An infinite buckled honeycomb sheet of GeS, with a cell of 6.8 bohr and model ions

The sheet has two axes of 6.8 bohr at 120°, and each cell holds Ge at (1/3, 2/3, 0.65) and S at (2/3, 1/3, −0.65), given as two fractions of those axes and a height z in bohr. The atoms are clamped model ions, with Z = 4, r_c = 0.95 for Ge, and Z = 6, r_c = 0.8 for S. They repel as point charges, and attract an electron by −Z[erf(2r/r_c + 2) + erf(2r/r_c − 2)]/2r. Electrons, N = 10 per cell, move in all of three-dimensional space with kinetic energy p²/2 and repulsion 1/r (atomic units). Bound the ground-state energy per cell, e, in the limit of large periodic supercells. Then do the same for a second geometry (checkerboard sheet), with N = 10. That sheet has two perpendicular axes of 6 bohr, and each cell holds Ge at (0, 0, 0) and S at (1/2, 1/2, 0), given as two fractions of those axes and a height z in bohr.

Bounds are rounded outwards (lower ones down, upper ones up). Gaps, percentages and bounds on energy differences come from the printed numbers.

From below. Replace the repulsion by erf(r/s)/r with s = 1.5, which is smaller and has a positive Fourier transform. Its energy then lies above its tangent at any reference charge (Onsager). Neutralize each ion by Gaussian clouds ∝ exp(−r²/w²), with the charges Ge 4 (w = 2.1); S 6 (w = 1.6). The electrons become independent, and a cloud of charge q adds q erf(r/√(w² + s²))/r to its ion's potential, which makes it short-ranged:

r | 0.4 | 0.9 | 2 | 3 | 4
Ge | 1.2 | −0.28 | −0.54 | −0.13 | −0.028
S | 1.9 | −1.3 | −0.59 | −0.11 | −0.015

The constants per cell are −N/(s√π) = −3.761 for the electrons' self-energy, −10.195 for the clouds', and 0.977 from the leftover repulsions Σqq′ erfc(d/√(w² + w′² + s²))/d between sites at distance d. They come from these pairs, at unrounded d:

pair | d | number per cell | energy
Ge–S | 4.136 | 3 | 0.942
Ge–Ge | 6.800 | 3 | 0.027
S–S | 6.800 | 3 | 0.006
Ge–S | 7.959 | 3 | 0.002
others | – | – | 2×10⁻⁵

Neumann walls can only lower the levels, so cut space at a centred slab of thickness 12. Outside it the potential exceeds −0.0026, so nothing there lies below the Fermi level, −0.0421. Each screened ion's potential is negative from the walls on, so adding its mirror images lowers the potential inside and makes it periodic. Those bands are certified with 1841 cosine and plane waves, where a Schur complement for the others costs 0.0032, and on 81 k-points, where concavity in k costs 0.023. With both allowances they sum to at least −3.266, and the occupied ones, with all but the farthest waves' part of that complement, are:

band | near k = 0 | sampled range | electrons | energy
1 | −0.728 | −0.728 to −0.683 | 2 | −1.400
2 | −0.277 | −0.428 to −0.277 | 2 | −0.777
3 | −0.215 | −0.318 to −0.215 | 2 | −0.531
4 | −0.215 | −0.232 to −0.176 | 2 | −0.410
5 | −0.129 | −0.129 to −0.042 | 2 | −0.123
The energies total −3.241. Concavity, the farthest waves and rounding take off another 0.025.

From above. Take Bloch orbitals that vanish on the walls (1720 waves, periodic parts frozen around each of 25 k-points). Confining the electric field to the slab can only raise its energy (Thomson), which bounds the electrostatics by an Ewald sum over mirror images, whose cores only repel. The freezing damps exchange at separation r by no more than a factor 1 − (r/16)², and what lies beyond is negative and dropped.

trial state | kinetic | ions and Hartree ≤ | exchange ≤ | e ≤ | time
unpolarized | 4.989 | −15.278 | −2.929 | −13.21 | 11 s

The lower bound depends on the clouds as follows, each with its own s. The sums list the three constants in the order above, and gaps are relative to the trial state's exchange energy.

clouds | s | constants + bands | e ≥ | gap to −13.21, over 2.929 | time
points (w = 0) | 2.3 | −2.453 − 12.756 + 0.192 − 3.182 | −18.20 | 170% | 12 s
Ge 4 (w = 2.1); S 6 (w = 1.6) | 1.5 | −3.761 − 10.195 + 0.977 − 3.266 | −16.25 | 104% | 13 s
Ge 2.2 (w = 2.1) + 1.8 (w = 2.2); S 6 (w = 1.6) | 1.5 | −3.761 − 10.149 + 1.026 − 3.361 | −16.25 | 104% | 10 s

At fixed clouds, s trades two losses, measured here in the best trial state: the dropped repulsion erfc(r/s)/r, mirror images included, and the energy of the density's fluctuations about its mean.

s | dropped repulsion | fluctuations | constants + bands | e ≥
0.68 | 0.260 | 5.59 | −8.297 − 11.559 + 0.568 − 0.773 | −20.07
1 | 0.572 | 3.14 | −5.642 − 11.091 + 0.684 − 1.323 | −17.38
1.5 | 1.31 | 1.58 | −3.761 − 10.195 + 0.977 − 3.266 | −16.25
1.9 | 2.09 | 1.03 | −2.969 − 9.435 + 1.324 − 5.553 | −16.64
2.2 | 2.77 | 0.782 | −2.564 − 8.878 + 1.658 − 7.459 | −17.25

The walls can also be moved in. The spreads are the electrons' uncertified rms z.

slab | potential outside ≥ | e ≥ (Neumann) | spread | e ≤ (Dirichlet) | spread
8 | −0.084 | −16.36 | some at the floor | −13.07 | 1.37
10 | −0.017 | −16.27 | 1.51 | −13.19 | 1.46
12 | −0.0026 | −16.25 | 1.48 | −13.21 | 1.50

So −16.25 ≤ e ≤ −13.21, a gap of 0.304 per electron. Per cell it is 104% of the trial exchange energy and 23% of the upper bound's size. Narrowing the slab to 8 costs 0.11 below and 0.14 above, and there the proved floor outside, which is not sharp, limits the Fermi level. At s = 1.5 the two losses make up 43.1% and 52.0% of the gap, and the band sum's allowances 0.9%, which leaves 4.0% for the rest.

The second sheet. With s = 1.4 and the clouds Ge 4 (w = 2.1); S 6 (w = 1.6), the pair terms include 1.011 from 4 Ge–S at 4.243, 0.052 from 2 Ge–Ge at 6.000 and 0.017 from 2 S–S at 6.000. In a slab of 11, the floor outside is −0.0018 and the bands fill to that floor:

band | parity | near k = 0 | sampled range | electrons | energy
1 | even in z | −0.705 | −0.705 to −0.603 | 2 | −1.313
2 | even in z | −0.222 | −0.447 to −0.222 | 2 | −0.741
3 | even in z | −0.193 | −0.342 to −0.132 | 2 | −0.452
4 | even in z | −0.107 | −0.281 to 0.028 | 1.41 | −0.137
5 | odd in z | −0.211 | −0.211 to −0.083 | 2 | −0.299
6 | odd in z | 0.098 | −0.019 to 0.098 | 0.2 | −0.002
The floor takes the other 0.39 of the 10 electrons, with energy −0.0007. The energies total −2.945. Concavity, the farthest waves and rounding take off another 0.035.

trial state | kinetic | ions and Hartree ≤ | exchange ≤ | e ≤ | time
unpolarized | 5.049 | −15.283 | −2.935 | −13.16 | 9 s

clouds | s | constants + bands | e ≥ | gap to −13.16, over 2.935 | time
points (w = 0) | 2.2 | −2.564 − 13.335 + 0.146 − 2.613 | −18.37 | 178% | 2 s
Ge 4 (w = 2.1); S 6 (w = 1.6) | 1.4 | −4.030 − 10.383 + 1.081 − 2.980 | −16.32 | 108% | 2 s

s | dropped repulsion | fluctuations | constants + bands | e ≥
0.63 | 0.227 | 6.22 | −8.955 − 11.621 + 0.644 − 0.770 | −20.71
0.98 | 0.567 | 3.24 | −5.757 − 11.123 + 0.792 − 1.374 | −17.47
1.4 | 1.20 | 1.79 | −4.030 − 10.383 + 1.081 − 2.980 | −16.32
1.8 | 2.02 | 1.15 | −3.134 − 9.624 + 1.488 − 5.343 | −16.62
2.1 | 2.75 | 0.863 | −2.687 − 9.061 + 1.887 − 7.370 | −17.24

slab | potential outside ≥ | e ≥ (Neumann) | spread | e ≤ (Dirichlet) | spread
7 | −0.092 | −16.51 | some at the floor | −12.96 | 1.21
9 | −0.015 | −16.34 | some at the floor | −13.13 | 1.30
11 | −0.0018 | −16.32 | some at the floor | −13.16 | 1.34

So −16.32 ≤ e ≤ −13.16, a gap of 0.316 per electron. Per formula unit, the second energy minus the first lies between −3.11 and 3.09, though the upper bounds alone differ by 0.05.